From DQ towards DQG, one inequality at a time: carbon suboxide (C₃O₂) with C1–O1 at 1.4 Å, (8e, 8o)

The model geometry is linear, with these bond lengths in Å: C1–O1, C3–O2 1.16; C1–C2, C2–C3 1.27. From there C1–O1 is set to 1.4 Å, the pieces moving rigidly. H is the Coulomb Hamiltonian of 8 electrons in the 8 natural orbitals of a ¹A₁ CASSCF/cc-pVDZ solution, with 13 inner orbitals (9 a₁, 2 b₁, 2 b₂) kept full. This finite model is defined by its integrals in double precision, and its lower bounds say nothing about the continuum.

Orbitals (C2v labels; main atomic weights):
1 (a₁): σ(C1–C2); C2 2p 32%, C1 2s 32%, C1 2p 19%
2 (a₁): σ(C1–O1); O1 2p 59%, C1 2p 25%
3 (b₁), 4 (b₂): π(C1–O1); O1 2p 81%, C1 2p 15%
5 (b₁), 6 (b₂): π*(C1–O1, C1–C2); C1 2p 51%, O1 2p 16%, non-valence 17%
7 (a₁): σ*(C1–O1); O1 2p 34%, C1 2s 31%, C1 2p 20%
8 (a₁): σ*(C1–C2); C2 2s 34%, C1 2p 26%, C1 2s 18%

The determinant Φ with occupations |22220000⟩ lies at −263.2056 hartree. E is H's lowest singlet eigenvalue, in millihartree (mEh) from there, and −E will be called the correlation energy. Starting from the DQ lower bound, how much does each short violated inequality of type G buy?

Energy bounds are rounded outwards (lower ones down, upper ones up). The gaps and percentages that follow come from the printed numbers.

⟨H⟩ is linear in the one- and two-electron density matrices (the moments), so its minimum under conditions that every state obeys is a lower bound, here certified in interval arithmetic. The minimizing moments are called the optimum. With annihilators a, occupations n = a†a and their total N, ⟨B†B⟩ ≥ 0 for any linear combination B of monomials aa (D), a†a† (Q) or a†a (G). The moments are spin-invariant, and obey the sum rules ⟨X(N − 8)⟩ = ⟨XS_z⟩ = 0 for X = 1 or a†a.

Full CI (492 ¹A₁ functions) gives a state Ψ with the leading weights |22220000⟩ 0.926, |22111100⟩ 0.015, |21121010⟩ 0.011, |21210110⟩ 0.011, |22022000⟩ 0.0099, |22200200⟩ 0.0099 and occupations 1.993, 1.956, 1.947, 1.947, 0.053, 0.053, 0.045, 0.006. Ψ proves E ≤ −154.82 and is numerically exact, so a lower bound's gap to that is its own slack. DQ gives E ≥ −1014.9, a gap of 556% of the correlation energy, and DQG gives E ≥ −165.60 (7.0%, in 0.2 s). Each step below finds a few monomials that expose a violation in the last optimum, imposes the condition on all their combinations (a small block of its matrix), and minimizes again. Progress is given as a share of the way from DQ to DQG. Moments are uncertified, and those of the DQ optimum include the occupations 1.949, 1.654, 1.640, 1.640, 0.359, 0.359, 0.357, 0.043.

Step 1. The optimum violates G on orbitals 3, 4 [π(C1–O1)] and 5, 6 [π*(C1–O1, C1–C2)]. Take B₁ = a†₆↑a₄↑, B₂ = a†₆↓a₄↓ and B₃ = a†₃↑a₅↑.
rounded mean of | Ψ | DQ
B₁†B₁ = n₄↑(1−n₆↑) = n₄↑ − n₄↑n₆↑ | 0.972 | 0.820
B₂†B₂ = n₄↓(1−n₆↓) = n₄↓ − n₄↓n₆↓ | 0.972 | 0.820
B₃†B₃ = (1−n₃↑)n₅↑ = n₅↑ − n₃↑n₅↑ | 0.025 | 0.179
B₁†B₂ = a†₄↑a₆↑a†₆↓a₄↓ = −a†₄↑a†₆↓a₆↑a₄↓ | 0.012 | 0.016
B₁†B₃ = a†₄↑a₆↑a†₃↑a₅↑ = a†₃↑a†₄↑a₆↑a₅↑ | −0.051 | −0.406
B₂†B₃ = a†₄↓a₆↓a†₃↑a₅↑ = a†₃↑a†₄↓a₆↓a₅↑ | −0.071 | −0.383
For B = B₁ + B₂ + 2B₃, the last column gives ⟨B†B⟩ = 0.820 + 0.820 + 4×0.179 + 2×0.016 − 4×0.406 − 4×0.383 = −0.768, against 1.580 in Ψ. Then E ≥ −991.9, up by 23.0, and 2.7% of the way.

Step 2. The optimum violates G on orbitals 2 [σ(C1–O1)], 3, 4 [π(C1–O1)], 5, 6 [π*(C1–O1, C1–C2)] and 7 [σ*(C1–O1)]. Take B₁ = a†₇↓a₂↓, B₂ = a†₃↑a₅↑ and B₃ = a†₄↑a₆↑.
rounded mean of | Ψ | after step 1
B₁†B₁ = n₂↓(1−n₇↓) = n₂↓ − n₂↓n₇↓ | 0.976 | 0.814
B₂†B₂ = (1−n₃↑)n₅↑ = n₅↑ − n₃↑n₅↑ | 0.025 | 0.188
B₃†B₃ = (1−n₄↑)n₆↑ = n₆↑ − n₄↑n₆↑ | 0.025 | 0.185
B₁†B₂ = a†₂↓a₇↓a†₃↑a₅↑ = −a†₂↓a†₃↑a₇↓a₅↑ | 0.064 | 0.379
B₁†B₃ = a†₂↓a₇↓a†₄↑a₆↑ = −a†₂↓a†₄↑a₇↓a₆↑ | 0.064 | 0.377
B₂†B₃ = a†₅↑a₃↑a†₄↑a₆↑ = −a†₄↑a†₅↑a₆↑a₃↑ | 0.020 | −0.050
For B = B₁ − B₂ − B₃, the last column gives ⟨B†B⟩ = 0.814 + 0.188 + 0.185 − 2×0.379 − 2×0.377 − 2×0.050 = −0.425, against 0.810 in Ψ. Then E ≥ −974.8, up by 17.1, and 4.7% of the way.

Step 3. The optimum violates G on orbitals 2 [σ(C1–O1)], 3 [π(C1–O1)], 5 [π*(C1–O1, C1–C2)] and 7 [σ*(C1–O1)]. Take B₁ = a†₅↑a₃↑, B₂ = a†₃↓a₅↓ and B₃ = a†₂↑a₇↑.
rounded mean of | Ψ | after step 2
B₁†B₁ = n₃↑(1−n₅↑) = n₃↑ − n₃↑n₅↑ | 0.972 | 0.799
B₂†B₂ = (1−n₃↓)n₅↓ = n₅↓ − n₃↓n₅↓ | 0.025 | 0.201
B₃†B₃ = (1−n₂↑)n₇↑ = n₇↑ − n₂↑n₇↑ | 0.020 | 0.175
B₁†B₂ = a†₃↑a₅↑a†₃↓a₅↓ = a†₃↑a†₃↓a₅↓a₅↑ | −0.102 | −0.406
B₁†B₃ = a†₃↑a₅↑a†₂↑a₇↑ = −a†₂↑a†₃↑a₇↑a₅↑ | 0.042 | 0.381
B₂†B₃ = a†₅↓a₃↓a†₂↑a₇↑ = −a†₂↑a†₅↓a₇↑a₃↓ | −0.014 | 0.042
For B = B₁ + B₂ − B₃, the last column gives ⟨B†B⟩ = 0.799 + 0.201 + 0.175 − 2×0.406 − 2×0.381 − 2×0.042 = −0.483, against 0.757 in Ψ. Then E ≥ −957.1, up by 17.7, and 6.8% of the way.

Step 4. The optimum violates G on orbitals 2 [σ(C1–O1)], 4 [π(C1–O1)], 6 [π*(C1–O1, C1–C2)] and 7 [σ*(C1–O1)]. Take B₁ = a†₆↑a₄↑, B₂ = a†₄↓a₆↓ and B₃ = a†₂↑a₇↑.
rounded mean of | Ψ | after step 3
B₁†B₁ = n₄↑(1−n₆↑) = n₄↑ − n₄↑n₆↑ | 0.972 | 0.796
B₂†B₂ = (1−n₄↓)n₆↓ = n₆↓ − n₄↓n₆↓ | 0.025 | 0.201
B₃†B₃ = (1−n₂↑)n₇↑ = n₇↑ − n₂↑n₇↑ | 0.020 | 0.180
B₁†B₂ = a†₄↑a₆↑a†₄↓a₆↓ = a†₄↑a†₄↓a₆↓a₆↑ | −0.102 | −0.399
B₁†B₃ = a†₄↑a₆↑a†₂↑a₇↑ = −a†₂↑a†₄↑a₇↑a₆↑ | 0.042 | 0.387
B₂†B₃ = a†₆↓a₄↓a†₂↑a₇↑ = −a†₂↑a†₆↓a₇↑a₄↓ | −0.014 | 0.027
For B = B₁ + B₂ − B₃, the last column gives ⟨B†B⟩ = 0.796 + 0.201 + 0.180 − 2×0.399 − 2×0.387 − 2×0.027 = −0.449, against 0.757 in Ψ. Then E ≥ −942.2, up by 14.9, and 8.6% of the way.

Step 5. The optimum violates G on orbitals 3, 4 [π(C1–O1)] and 5, 6 [π*(C1–O1, C1–C2)]. Take B₁ = a†₃↑a₄↑ and B₂ = a†₅↓a₆↓.
rounded mean of | Ψ | after step 4
B₁†B₁ = (1−n₃↑)n₄↑ = n₄↑ − n₃↑n₄↑ | 0.023 | 0.039
B₂†B₂ = (1−n₅↓)n₆↓ = n₆↓ − n₅↓n₆↓ | 0.022 | −0.013
B₁†B₂ = a†₄↑a₃↑a†₅↓a₆↓ = a†₄↑a†₅↓a₆↓a₃↑ | −0.005 | −0.142
The last column's −0.013 for B₂ is already impossible, and the cross term makes it worse. For B = B₁ + B₂, ⟨B†B⟩ = 0.039 − 0.013 − 2×0.142 = −0.258, against 0.035 in Ψ. Then E ≥ −936.3, up by 5.9, and 9.3% of the way.

Step 6. The optimum violates G on orbitals 5, 6 [π*(C1–O1, C1–C2)]. Take B₁ = a†₆↓a₅↓ and B₂ = a†₅↑a₆↑.
rounded mean of | Ψ | after step 5
B₁†B₁ = n₅↓(1−n₆↓) = n₅↓ − n₅↓n₆↓ | 0.022 | 0.029
B₂†B₂ = (1−n₅↑)n₆↑ = n₆↑ − n₅↑n₆↑ | 0.022 | 0.013
B₁†B₂ = a†₅↓a₆↓a†₅↑a₆↑ = a†₅↑a†₅↓a₆↓a₆↑ | 0.003 | 0.090
In the last column the cross term's size exceeds the Cauchy–Schwarz limit √(0.029×0.013) = 0.019. For B = B₁ − B₂, ⟨B†B⟩ = 0.029 + 0.013 − 2×0.090 = −0.138, against 0.038 in Ψ. Then E ≥ −934.1, up by 2.2, and 9.5% of the way.

Step 7. The optimum violates G on orbitals 2 [σ(C1–O1)], 4 [π(C1–O1)], 6 [π*(C1–O1, C1–C2)] and 7 [σ*(C1–O1)]. Take B₁ = a†₇↓a₂↓, B₂ = a†₆↑a₄↑ and B₃ = a†₂↑a₇↑.
rounded mean of | Ψ | after step 6
B₁†B₁ = n₂↓(1−n₇↓) = n₂↓ − n₂↓n₇↓ | 0.976 | 0.801
B₂†B₂ = n₄↑(1−n₆↑) = n₄↑ − n₄↑n₆↑ | 0.972 | 0.800
B₃†B₃ = (1−n₂↑)n₇↑ = n₇↑ − n₂↑n₇↑ | 0.020 | 0.179
B₁†B₂ = a†₂↓a₇↓a†₆↑a₄↑ = −a†₂↓a†₆↑a₇↓a₄↑ | −0.014 | −0.001
B₁†B₃ = a†₂↓a₇↓a†₂↑a₇↑ = a†₂↑a†₂↓a₇↓a₇↑ | −0.088 | −0.365
B₂†B₃ = a†₄↑a₆↑a†₂↑a₇↑ = −a†₂↑a†₄↑a₇↑a₆↑ | 0.042 | 0.309
For B = B₁ − B₂ + 2B₃, the last column gives ⟨B†B⟩ = 0.801 + 0.800 + 4×0.179 + 2×0.001 − 4×0.365 − 4×0.309 = −0.377, against 1.536 in Ψ. Then E ≥ −929.3, up by 4.8, and 10% of the way.

Step 8. The optimum violates G on orbitals 1 [σ(C1–C2)], 2 [σ(C1–O1)] and 7 [σ*(C1–O1)]. Take B₁ = a†₁↑a₇↓ and B₂ = a†₁↑a₂↓.
rounded mean of | Ψ | after step 7
B₁†B₁ = (1−n₁↑)n₇↓ = n₇↓ − n₁↑n₇↓ | 0.000 | 0.013
B₂†B₂ = (1−n₁↑)n₂↓ = n₂↓ − n₁↑n₂↓ | 0.003 | 0.007
B₁†B₂ = (1 − n₁↑)a†₇↓a₂↓ | 0.000 | 0.079
In the last column the cross term's size exceeds the Cauchy–Schwarz limit √(0.013×0.007) = 0.010. For B = B₁ − B₂, ⟨B†B⟩ = 0.013 + 0.007 − 2×0.079 = −0.138, against 0.003 in Ψ. Then E ≥ −928.0, up by 1.3, and 10% of the way.

Step 9. The optimum violates G on orbitals 2 [σ(C1–O1)], 7 [σ*(C1–O1)] and 8 [σ*(C1–C2)]. Take B₁ = a†₂↑a₈↓ and B₂ = a†₇↑a₈↓.
rounded mean of | Ψ | after step 8
B₁†B₁ = (1−n₂↑)n₈↓ = n₈↓ − n₂↑n₈↓ | 0.000 | 0.006
B₂†B₂ = (1−n₇↑)n₈↓ = n₈↓ − n₇↑n₈↓ | 0.003 | −0.012
B₁†B₂ = −n₈↓a†₇↑a₂↑ | 0.000 | 0.069
The last column's −0.012 for B₂ is already impossible, and the cross term makes it worse. For B = B₁ − B₂, ⟨B†B⟩ = 0.006 − 0.012 − 2×0.069 = −0.144, against 0.003 in Ψ. Then E ≥ −925.8, up by 2.2, and 10% of the way.

Step 10. The optimum violates G on orbitals 4 [π(C1–O1)], 6 [π*(C1–O1, C1–C2)] and 8 [σ*(C1–C2)]. Take B₁ = a†₆↑a₈↑ and B₂ = a†₄↑a₈↑.
rounded mean of | Ψ | after step 9
B₁†B₁ = (1−n₆↑)n₈↑ = n₈↑ − n₆↑n₈↑ | 0.003 | 0.039
B₂†B₂ = (1−n₄↑)n₈↑ = n₈↑ − n₄↑n₈↑ | 0.000 | −0.013
B₁†B₂ = −n₈↑a†₄↑a₆↑ | 0.000 | −0.074
The last column's −0.013 for B₂ is already impossible, and the cross term makes it worse. For B = B₁ + B₂, ⟨B†B⟩ = 0.039 − 0.013 − 2×0.074 = −0.122, against 0.003 in Ψ. Then E ≥ −925.5, up by 0.3, and 11% of the way.

Some later steps, taken in the same way:
step | type | the block's lowest eigenvalue | E ≥ | of the way | gap over −E
15 | G | −0.060 | −918.1 | 11% | 493%
20 | G | −0.047 | −911.0 | 12% | 488%
30 | G | −0.020 | −897.3 | 14% | 480%
40 | G | −0.016 | −890.7 | 15% | 475%

At step 10, withdrawing the block of step 1, 2, 3, 4, 5, 6, 7, 8, 9 or 10 would cost 21.7, 25.5, 29.5, 10.8, 1.1, 1.9, 7.7, 3.1, 2.5 or 0.3 mEh. After step 40, the whole matrix still has an eigenvalue of −1.2 in G.